A moment bootstrap for the extended Hubbard model on the diamond chain at n = 1

Spin-½ electrons move on an infinite one-dimensional lattice with sites A, B and C in each cell. Each cell's bonds, with the far end's cell offset in brackets, are A–B, A–C, B–A(1), C–A(1). Coordination numbers are 4 for A, and 2 for B and C.

  H = Σ_bonds [−t T_ij + V q_i q_j] + Σ_sites (U/2) q_i²,

with T_ij = Σ_σ (c†_iσ c_jσ + h.c.) and q_i = n_i − 1. Here t = 1, V = −0.5 and U = 10. There is n = 1 electron per site, and e is the ground-state energy per site. Which families of operators raise the lower bound on e most?

Bounds on e are rounded outwards (lower ones down, upper ones up). Gaps and percentages come from the rounded bounds.

For any operators O_a, the matrix ⟨O_a† O_b⟩ is positive semidefinite. The expectation values (moments) of a ground state averaged over the symmetries of H, particle–hole included, obey this. So the least energy of all symmetric moments that do, and that have the given density, is a lower bound, which a sum of squares certifies. Sites are named by position, so B1 is site B of cell 1. The equations of motion
  [c↑(A1), H] = −[c↑(B0) + c↑(C0) + c↑(B1) + c↑(C1)] + 10(n↓(A1) − ½) c↑(A1) − 0.5 [q(B0) + q(C0) + q(B1) + q(C1)] c↑(A1),
  [c↑(B0), H] = −[c↑(A0) + c↑(A1)] + 10(n↓(B0) − ½) c↑(B0) − 0.5 [q(A0) + q(A1)] c↑(B0)
suggest which O to try.

Positive density matrices on single bonds, kept throughout, give e ≥ −1.0576. At that optimum the amplitudes g = ⟨c†_i↑ c_j↑⟩ around site A have Σg² = 4 × 0.3427² ≈ 0.470, above Pauli's limit ⟨n↑⟩(1 − ⟨n↑⟩) = 0.500 × 0.500 ≈ 0.250. Operators are taken from windows: those of radius 0 to 6, counted in bonds, around the site A0 hold 1, 5, 7, 11, 13, 17 and 19 sites. Taking as O every c_i and c†_i in the largest window gives −0.9018. That optimum has Σg² = 4 × 0.227² ≈ 0.206. The site is empty, spin up, spin down or doubly occupied with probabilities 0.02724, 0.47276, 0.47276 and 0.02724, for which Cauchy–Schwarz allows 0.47276(√0.02724 + √0.02724)² ≈ 0.052, so no state has these moments. Adding b_iσ = (2n_i,−σ − 1)c_iσ gives −0.4483. With windows of radius 0, 1, 2, 3, 5 and 6 this bound is −1.0576, −0.5523, −0.4511, −0.4485, −0.4483 and −0.4483.

Upper bounds come from trial states. Uncorrelated sites, filled at random so as to minimize just the on-site terms, have energy 0. A Hartree–Fock state (local spins up to 0.48, a net spin of 0.17 per site) gives e ≤ −0.2475. Matrix-product states of bond dimension 16 and 40 give e ≤ −0.2945 and −0.2948, the last with Sᶻ = 1/2 per cell. A gap is the distance from a lower bound to −0.2948, relative to the energy 0.2948 gained over the uncorrelated sites.

Each round now tries every remaining family and keeps the best. One-site operators fill the window of radius 4, and the others that of radius 3, which has 12 bonds. Here a pair i, j is a bond; a triple i, j, k is any three connected sites; l is two bonds from i; S is the spin. Adjoints and all spin components are included. The 4-site ρ is the density matrix of the sites A0 B0 C0 A1. A ground state also has ⟨[H, O]⟩ = 0, which is tried for number-conserving O of low degree whose equation needs no new moments. Each entry is the rise of the rounded lower bound, in percent of the distance 0.1535 from −0.4483 to the upper bound, and 0 stands for anything under 0.05.
family | new moments at first | round 1 | round 2 | round 3 | round 4 | round 5 | round 6
{n_i, n_i², S_i, c†_i c_j} | 114 | 4.8 | 0 | 0 | 0 | 0 | 0
{c_i c_i, c_i c_j} | 44 | 0 | 0 | 0 | 0 | 0.1 | 0
q_i c_j | 69 | 23.5 | 5.7 | 0.8 | 0.7 | 0.5 | kept
S_i c_j | 84 | 71.9 | kept | kept | kept | kept | kept
c†_i c_j c_j | 69 | 12.2 | 1.4 | 1.4 | 1.2 | kept | kept
{c†_i b_j, b†_i b_j} | 217 | 5.0 | 0 | 0 | 0 | 0 | 0
q_i q_j c_k | 365 | 0 | 0 | 0.1 | 0.1 | 0.1 | 0.4
c†_i c_l | 118 | 0 | 0 | 0 | 0 | 0 | 0
q_i c_l | 96 | 2.9 | 0.1 | 0.2 | 0.1 | 0.4 | 0.5
S_i c_l | 117 | 21.5 | 8.7 | 4.2 | kept | kept | kept
4-site ρ | 156 | 44.3 | 12.8 | kept | kept | kept | kept
⟨[H, O]⟩ = 0 | 0 | no equations | no equations | no equations | no equations | no equations | 0.1
Most of what 4-site ρ offered in round 1 is also supplied by S_i c_j. Most of what q_i c_j offered in round 1 is also supplied by S_i c_j.

In the ladder each row adds to those above it. The last columns are some uncertified means at one optimum. Sums and limits use their unrounded values.
added | moments | largest matrix | seconds for this solve alone | lower bound | gap | q_i² on A | q_i² on B and C | T_ij | q_i q_j | S_i·S_j | Σg² | its Cauchy–Schwarz limit
bonds only | 8 | 4 | <0.1 | −1.0576 | 259% | 0.136 | 0.136 | 1.371 | −0.136 | −0.648 | 0.470 | 0.117
c_i | 13 | 19 | <0.1 | −0.9018 | 206% | 0.054 | 0.054 | 0.908 | −0.054 | −0.709 | 0.206 | 0.052
b_i | 35 | 38 | <0.1 | −0.4483 | 52% | 0.099 | 0.049 | 0.581 | 0.002 | −0.676 | 0.085 | 0.089
S_i c_j | 119 | 62 | <0.1 | −0.3380 | 15% | 0.086 | 0.047 | 0.480 | −0.003 | −0.348 | 0.058 | 0.079
4-site ρ | 265 | 62 | 0.2 | −0.3183 | 8.0% | 0.080 | 0.042 | 0.454 | −0.019 | −0.337 | 0.052 | 0.074
S_i c_l | 457 | 98 | 0.6 | −0.3118 | 5.8% | 0.079 | 0.041 | 0.445 | −0.019 | −0.328 | 0.050 | 0.073
c†_i c_j c_j | 593 | 122 | 1 | −0.3100 | 5.2% | 0.078 | 0.041 | 0.442 | −0.019 | −0.331 | 0.049 | 0.072
q_i c_j | 753 | 146 | 2 | −0.3092 | 4.9% | 0.078 | 0.041 | 0.441 | −0.019 | −0.332 | 0.049 | 0.072
q_i c_l | 998 | 182 | 2 | −0.3084 | 4.6% | 0.077 | 0.041 | 0.440 | −0.019 | −0.332 | 0.048 | 0.071
A spin with four neighbours has Σ_j S_i·S_j ≥ −1.5. In the row 'S_i c_j', site A holds a spin with probability 0.914, which allows −1.371, yet the sum is −1.393. The later rows respect this to 0.01 at that site.

From the bound −0.3084 after round 6, leaving out c_i costs 0.0408; b_i costs 0.0347; S_i c_j costs 0.0262; S_i c_l costs 0.0053; 4-site ρ costs 0.0023; c†_i c_j c_j costs 0.0016; q_i c_j costs 0.0010; q_i c_l costs 0.0008.

The gap 0.0136 of the best bound splits among the terms of H by the difference of their uncertified means:
term | coefficient per site | mean in the bound | in the best trial state | part of the gap
q_i² on A | 5/3 | 0.07748 | 0.07363 | −0.0064
q_i² on B and C | 10/3 | 0.04100 | 0.03903 | −0.0066
T_ij | −4/3 | 0.43991 | 0.41959 | 0.0271
q_i q_j | −2/3 | −0.01857 | −0.01775 | −0.0005

Result: −0.3084 ≤ e ≤ −0.2948, a gap of 4.6%. The best mean-field energy found, −0.2475, is too high by 0.0473 to 0.0609.